The Neumann gap of a polyomino of 22 squares

· · · · A B ·
· · · · C D E
· · · F G · ·
H I J K L · ·
M N O P Q · ·
R S T · U · ·
· · · · V · ·

With ∂ψ/∂n = 0 on the boundary of these 22 unit squares, the continuum −∇² has λ₁ = 0. Bound λ₂. Refine the bounds with high-order elements.

Bounds are rounded outwards (lower ones down, upper ones up). Widths come from the printed bounds.

Let m be the mean of ψ on a square. Over adjacent pairs, Σ(m − m′)² ≤ ∫|∇ψ|², and the variance within the squares is at most ∫|∇ψ|²/π². Adding the variances between and within them gives 1/λ₂ ≤ 1/a + 1/π², where a is the gap of the squares' graph Laplacian.

Dropping BD, GL, MN, NO, OP, PQ, RS and ST leaves a tree. Join every pair of squares by its path. By Cauchy–Schwarz, 22/a is at most the largest total length of the paths through one link.

link | smaller side | sizes | each side's summed distances to it | total length
JK | HIJMNORST | 9, 13 | 18, 35 | 9×13 + 13×18 + 9×35 = 666
FK | ABCDEFG | 7, 15 | 17, 38 | 7×15 + 15×17 + 7×38 = 626
FG | ABCDEG | 6, 16 | 11, 53 | 6×16 + 16×11 + 6×53 = 590
IJ | HIMNRS | 6, 16 | 9, 51 | 6×16 + 16×9 + 6×51 = 546
CG | ABCDE | 5, 17 | 6, 69 | 5×17 + 17×6 + 5×69 = 532
KL | LQUV | 4, 18 | 6, 52 | 4×18 + 18×6 + 4×52 = 388
HI | HMR | 3, 19 | 3, 70 | 3×19 + 19×3 + 3×70 = 324
LQ | QUV | 3, 19 | 3, 70 | 3×19 + 19×3 + 3×70 = 324
AC | AB | 2, 20 | 1, 89 | 2×20 + 20×1 + 2×89 = 238
CD | DE | 2, 20 | 1, 89 | 2×20 + 20×1 + 2×89 = 238
HM | MR | 2, 20 | 1, 89 | 2×20 + 20×1 + 2×89 = 238
QU | UV | 2, 20 | 1, 89 | 2×20 + 20×1 + 2×89 = 238
IN | NS | 2, 20 | 1, 73 | 2×20 + 20×1 + 2×73 = 206
JO | OT | 2, 20 | 1, 63 | 2×20 + 20×1 + 2×63 = 186
AB | B | 1, 21 | 0, 109 | 21 + 109 = 130
DE | E | 1, 21 | 0, 109 | 21 + 109 = 130
MR | R | 1, 21 | 0, 109 | 21 + 109 = 130
UV | V | 1, 21 | 0, 109 | 21 + 109 = 130
NS | S | 1, 21 | 0, 93 | 21 + 93 = 114
OT | T | 1, 21 | 0, 83 | 21 + 83 = 104
KP | P | 1, 21 | 0, 61 | 21 + 61 = 82

So a ≥ 11/333 and λ₂ ≥ 0.0329. The full Laplacian has the diagonal (2, 2, 3, 3, 1, 2, 3, 2, 3, 3, 4, 3, 3, 4, 4, 3, 3, 2, 3, 2, 2, 1). With 0.0948 taken off it, the pivots are 1.91, 1.38, 2.18, 1.31, 0.140, 1.91, −0.058, 1.91, 2.38, 2.49, 7.76, 11.8, 2.24, 2.70, 2.89, 2.26, 2.47, 1.30, 1.21, 0.029, 1.13, 0.021. Only G's is negative, so a > 0.0948 and λ₂ ≥ 0.0938. From above, try a bilinear ψ with these corner values:

  ·   ·   ·   ·  18  18  19   ·
  ·   ·   ·   ·  16  17  19  20
  ·   ·   ·   3   8  13  19  20
−11 −10  −7  −1   3   4   ·   ·
−11 −10  −8  −4  −1   0   ·   ·
−11 −11  −9  −7  −3  −3   ·   ·
−12 −11 −10  −9  −4  −4   ·   ·
  ·   ·   ·   ·  −4  −4   ·   ·

Summed from A to V, ∫|∇ψ|² = (16 + 16 + 286 + 136 + 6 + 244 + 364 + 6 + 40 + 178 + 148 + 102 + 4 + 30 + 82 + 112 + 40 + 4 + 16 + 28 + 6 + 0)/6 = 932/3, ∫ψ² = (10720 + 11998 + 6700 + 10468 + 13692 + 502 + 1942 + 3972 + 2776 + 988 + 94 + 132 + 4162 + 3264 + 1804 + 562 + 130 + 4558 + 3790 + 2770 + 444 + 576)/36 = 21511/9 and ∫ψ = 7/4. Without its mean, ψ gives λ₂ ≤ 0.130. On triangles of diameter h, Crouzeix–Raviart elements with Liu's correction, and conforming linear ones, give these lower and upper bounds:

h | edges | lower | upper | width/upper | time
1 | 147 | 0.104 | 0.131 | 21% | 20 ms
1/2 | 558 | 0.110 | 0.122 | 9.8% | 20 ms
1/4 | 2172 | 0.1137 | 0.1178 | 3.5% | 40 ms
1/8 | 8568 | 0.1148 | 0.1165 | 1.5% | 0.4 s (also bounding λ₃ to λ₆)

The finest mesh also proves λ₃ ≥ ρ = 0.242. For a normalized trial state u of energy Λ < ρ and a field σ with div σ = −Λu and σ·n = 0 on the walls, let η² = ∫|σ − ∇u|². Lehmann–Goerisch gives 1/λ₂ ≤ 1/Λ + ρη²/(Λ²(ρ − Λ)).

degree | triangles | η² | lower | upper Λ | width/upper | time
2 | 88 | 0.00305 | 0.1121 | 0.1178 | 4.8% | 30 ms
3 | 232, graded | 4.01×10⁻⁵ | 0.115589 | 0.1156666 | 0.067% | 40 ms
4 | 376, graded | 1.1×10⁻⁶ | 0.1156362 | 0.1156384 | 0.0019% | 0.1 s